Stability against breakup of charges (+4, −1, −1, −1) of masses (3, 1.5, 1, 1)

Four point charges move in continuous three-dimensional space, with H = Σ pᵢ²/2mᵢ + Σᵢ<ⱼ qᵢqⱼ/rᵢⱼ and ħ = 1. Particles 1 to 4 have charges +4, −1, −1, −1 and masses 3, 1.5, 1, 1. E is the bottom of the spectrum, at zero total momentum, with identical particles symmetric in space. Labels such as 12 name groups of particles. Is there a bound state, and by how much?

All bounds are rounded outwards (lower ones down, upper ones up). Percentages come from the printed numbers and, except the first trial function's, are rounded down.

By the HVZ theorem the continuum starts at the lowest breakup into two fragments. A trial energy proves binding only against lower bounds on those. A fragment with no attraction counts as 0, and a pair with attraction −g/r and ν = 1/mᵢ + 1/mⱼ has −g²/(2ν). Triples are bounded below by a verified local energy (Barta) or by their pairs. Upper bounds come from Gaussians or from their own breakups. Rounded outwards:
12: g = 4, ν = 1, energy −8
13, 14: g = 4, ν = 4/3, energy −6
123, 124: [−12.1044, −12.0838], at least 51% below its pair 12
134: [−10.2991, −10.2796], at least 71% below its pair 13

The breakups, up to symmetry, are:
fragments | their charges | energy
123 + 4 | +2, −1 | [−12.1044, −12.0838]
134 + 2 | +2, −1 | [−10.2991, −10.2796]
12 + 34 | +3, −2 | −8
13 + 24 | +3, −2 | −6
234 + 1 | −3, +4 | 0
The lowest is 123 + 4. If the lowest breakup has oppositely charged fragments, their 1/r tail binds them. Here every breakup is of that type. So the system is bound whatever a trial function gives.

A first trial function is exp(−Σ aᵢⱼrᵢⱼ²), with a₁₂ = 3.9, a₁₃ = a₁₄ = 1.5 and the rest zero. Its kinetic energy is (3/2)Σaν ≈ (3/2)(3.9 × 1 + 2 × 1.5 × 4/3) ≈ 11.85. Each ⟨1/r⟩ is √(8/(πΩ)), where Ω is the pair's resistance in a network of conductances aᵢⱼ: Ω₁₂ = 0.2564, Ω₁₃ = Ω₁₄ = 0.6667, Ω₂₃ = Ω₂₄ = 0.9231, Ω₃₄ = 1.333. The potential energy is −4 × 3.151 − 8 × 1.954 + 2 × 1.661 + 1.382 ≈ −23.53. The total, about −11.68, is 3.5% short of −12.1044.

Sums of such Gaussians, symmetrized and with every aᵢⱼ locally optimized as a random search adds terms, under a growing cap on their widths, give in ball arithmetic the upper bounds U. Margins are relative, and rounded down.
Gaussians | U | margin below −12.1044 | below −12.0838 (no proof) | seconds
1 | −12.44 | 2.77% | 2.94% | 0.01
3 | −14.12 | 16.6% | 16.8% | 0.05
8 | −14.55 | 20.2% | 20.4% | 0.2
20 | −14.6375 | 20.9% | 21.1% | 0.9
60 | −14.6513 | 21.0% | 21.2% | 2.4
200 | −14.6520 | 21.0% | 21.2% | 12

U first passes −12.1044 with one Gaussian. The system is bound, by at least 2.54. A separate splitting of H into triples gives E ≥ −14.783, so the binding energy is at most 2.70.

In the last trial state (⟨1/r⟩ is rounded so as to raise the energy, and ⟨r⟩ is uncertified):
pairs | qᵢqⱼ | ⟨1/r⟩ | ⟨r⟩ | ⟨r⟩ of the pair alone
12 | −4 | 3.6886 | 0.417 | 0.375
13, 14 | −4 | 2.4569 | 0.637 | 0.500
23, 24 | +1 | 1.8111 | 0.760 | –
34 | +1 | 1.4842 | 0.917 | –